Band minimum with Rashba spin–orbit coupling, in a hexagonal lattice with plane group p3

A spin-½ particle in the infinite plane has H = p² + 1.5 p₁σy − 1.5 p₂σx + V, where p₁ and p₂ are the components of −i∇ along ∇x and across it (on the side of ∇y), and

V = 0.3 C₁ − 0.3 C₂ + 0.3 C₃
C₁ = sin x − sin y − sin(x − y)
C₂ = sin(2x − y) − sin(x − 2y) − sin(x + y)
C₃ = cos 2x + cos 2y + cos(2x − 2y)

The coordinates are the phases bᵢ·r of the cell's reciprocal basis, so ∇² = ∂x² + ∂x∂y + ∂y², with energies in units of ħ²b₁²/2m. Reciprocal vectors G = (h, j) have integer entries, and |G|² = h² + hj + j². Bound its least energy E₁ over all Bloch vectors.

Bounds are rounded outwards (lower ones down, upper ones up), and squared distances are rounded up. Percentages come from the printed numbers.

Term by term V ≥ −(0.3×3 + 0.3×3 + 0.3×3) = −2.7, and subdividing the cell proves V ≥ v = −1.23. First bound E₀, the least energy of p² + V, whose eigenfunction is positive and so fully symmetric.

function | t = p² | mean square
f₁ = 1 | 0 | 1
f₂ = cos x + cos y + cos(x − y) | 1 | 3/2
f₃ = sin x − sin y − sin(x − y) | 1 | 3/2
f₄ = cos(2x − y) + cos(x − 2y) + cos(x + y) | 3 | 3/2
f₅ = sin(2x − y) − sin(x − 2y) − sin(x + y) | 3 | 3/2
f₆ = cos 2x + cos 2y + cos(2x − 2y) | 4 | 3/2
f₇ = cos(3x − y) + cos(2x − 3y) + cos(x + 2y) | 7 | 3/2
f₈ = sin(3x − y) − sin(2x − 3y) − sin(x + 2y) | 7 | 3/2
f₉ = cos(3x − 2y) + cos(2x + y) + cos(x − 3y) | 7 | 3/2
f₁₀ = sin(3x − 2y) − sin(2x + y) − sin(x − 3y) | 7 | 3/2
f₁₁ = sin 3x − sin 3y − sin(3x − 3y) | 9 | 3/2

C₁f₁ = f₃
C₂f₁ = f₅
C₃f₁ = f₆
Vf₁ = 0.3 f₃ − 0.3 f₅ + 0.3 f₆
C₁f₃ = (3/2) f₁ − f₂ + f₄ − (1/2) f₆
C₂f₃ = −(1/2) f₇ + (1/2) f₉
C₃f₃ = −(1/2) f₃ − (1/2) f₈ + (1/2) f₁₀ + (1/2) f₁₁
Vf₃ = 0.45 f₁ − 0.3 f₂ − 0.15 f₃ + 0.3 f₄ − 0.15 f₆ + 0.15 f₇ − 0.15 f₈ − 0.15 f₉ + 0.15 f₁₀ + 0.15 f₁₁

Orthogonal to f₁ and f₃, p² + V ≥ t + v ≥ 1 − 1.23 = −0.23. So E = −0.377 is a lower bound if the Schur complement of p² + V − E on f₁ and f₃ is nonnegative. Each other function lowers that by at most the product of its couplings over t + v − E, which leaves [[a, b], [b, c]], with
a = 0.377 − 0.135/2.147 − 0.135/3.147 ≥ 0.2712
c = 1.8405 − 0.135/0.147 − 0.135/2.147 − 0.03375/3.147 − 0.135/6.147 − 0.03375/8.147 ≥ 0.8224
|b| = |0.45 + 0.0675/3.147| ≤ 0.4715
As a > 0 and ac ≥ b², E₀ ≥ −0.377. From above, f₁ + u f₃ has energy (0.9 u + 1.275 u²)/(1 + 1.5 u²), and u = −0.3 gives E₀ ≤ −0.136. More functions give −0.2236 ≤ E₀ ≤ −0.2235.

Without V the least energy is min [p² − 1.5 |p|] = −0.5625, so E₁ ≥ −1.793. Multiplying the minimizing spinor plane wave by that eigenfunction gives E₁ ≤ E₀ − 0.5625 ≤ −0.786. Completing squares, H = (p₁ + 0.75σy)² + (p₂ − 0.75σx)² − 1.125 + V. A gauge field, even a matrix one, can't bring the kinetic energy below that of the spinor's modulus, so this diamagnetic inequality gives E₁ ≥ E₀ − 1.125 ≥ −1.349. Or give a share s of p² to the spin terms and the rest to V, and add the two parts' least energies. These rows include the best of s = 0.1, 0.2, …, 0.9:

s | spin part ≥ | lattice part ≥ | E₁ ≥
0.5 | −1.125 | −0.399 | −1.524
0.7 | −0.804 | −0.538 | −1.342
0.9 | −0.625 | −0.785 | −1.410

V's symmetries, with the spin turned to match, and time reversal leave 1/6 of the zone, a triangle with corners Γ = (0, 0), K′ = (2/3, −1/3) and K = (1/3, 1/3). Keep 146 spinor waves, and use H ≥ p² − 1.5 |p| − 1.23 on the rest, with |p| ≥ |G| − max |k|, in a Schur complement at energy 0.4, to get a lower matrix. Cut the domain into cells, and let μ be the lower matrix's least eigenvalue at k, which is at most the lowest band there. For any point c, μ − |k − c|² is concave in k, so its least value at the corners bounds the whole cell. With rounded entries, eight triangles give E₁ ≥ −1.003:

corners | μ there | c | squared distance to c | least difference
Γ, (1/6, −1/12), (1/6, 1/6) | −0.968, −0.980, −0.982 | (0.13, 0.06) | 0.029, 0.017, 0.017 | −0.999
(1/6, −1/12), (1/3, −1/6), (1/6, 1/6) | −0.980, −0.982, −0.982 | (0.25, 0) | 0.021, 0.021, 0.021 | −1.003
(1/6, 1/6), (1/4, 0), (1/3, 1/12) | −0.982, −0.982, −0.976 | (0.23, 0.08) | 0.007, 0.006, 0.012 | −0.989
(1/6, 1/6), (1/3, 1/12), K | −0.982, −0.976, −0.968 | (0.24, 0.24) | 0.017, 0.019, 0.027 | −0.999
(1/4, 0), (1/3, −1/6), (1/3, 1/12) | −0.982, −0.982, −0.976 | (0.33, −0.05) | 0.005, 0.014, 0.019 | −0.996
(1/3, −1/6), (1/2, 0), (1/3, 1/12) | −0.982, −0.965, −0.976 | (0.37, −0.07) | 0.015, 0.031, 0.020 | −0.997
(1/3, −1/6), K′, (1/2, 0) | −0.982, −0.968, −0.965 | (0.47, −0.17) | 0.019, 0.034, 0.035 | −1.002
(1/3, 1/12), (1/2, 0), K | −0.976, −0.965, −0.968 | (0.37, 0.17) | 0.013, 0.024, 0.023 | −0.991

Ritz's value at (9/32, −1/8), found by the bisection below, gives E₁ ≤ −0.98170. The slack is the distance to the best upper bound, as a share of E₀ − E₁ ≈ 0.758. Now bisect the worst cell repeatedly, each half keeping its parent's bound if that is better. Here the corner values and distances aren't rounded.

method | E₁ ≥ | slack | time
diamagnetic | −1.349 | 48% | –
sharing, s = 0.7 | −1.342 | 48% | –
one triangle | −1.079 | 13% | 22 ms
eight triangles | −1.002 | 2.7% | 0.3 s
30 triangles | −0.9855 | 0.50% | 1.1 s
120 triangles | −0.98200 | 0.040% | 3.9 s

So −0.98200 ≤ E₁ ≤ −0.98170. At Γ the band is at least −0.968, so the minimum isn't there. The spin terms gain between 1.34 and 1.35 times what they do without V. At other couplings:

spin–orbit terms times | E₀ − E₁ | without V | a near-best k
0.5 | [0.205, 0.206] | 0.141 | (0.67, −0.33)
1 | [0.758, 0.759] | 0.563 | (0.28, −0.13)
1.5 | [1.567, 1.569] | 1.266 | (0.19, 0)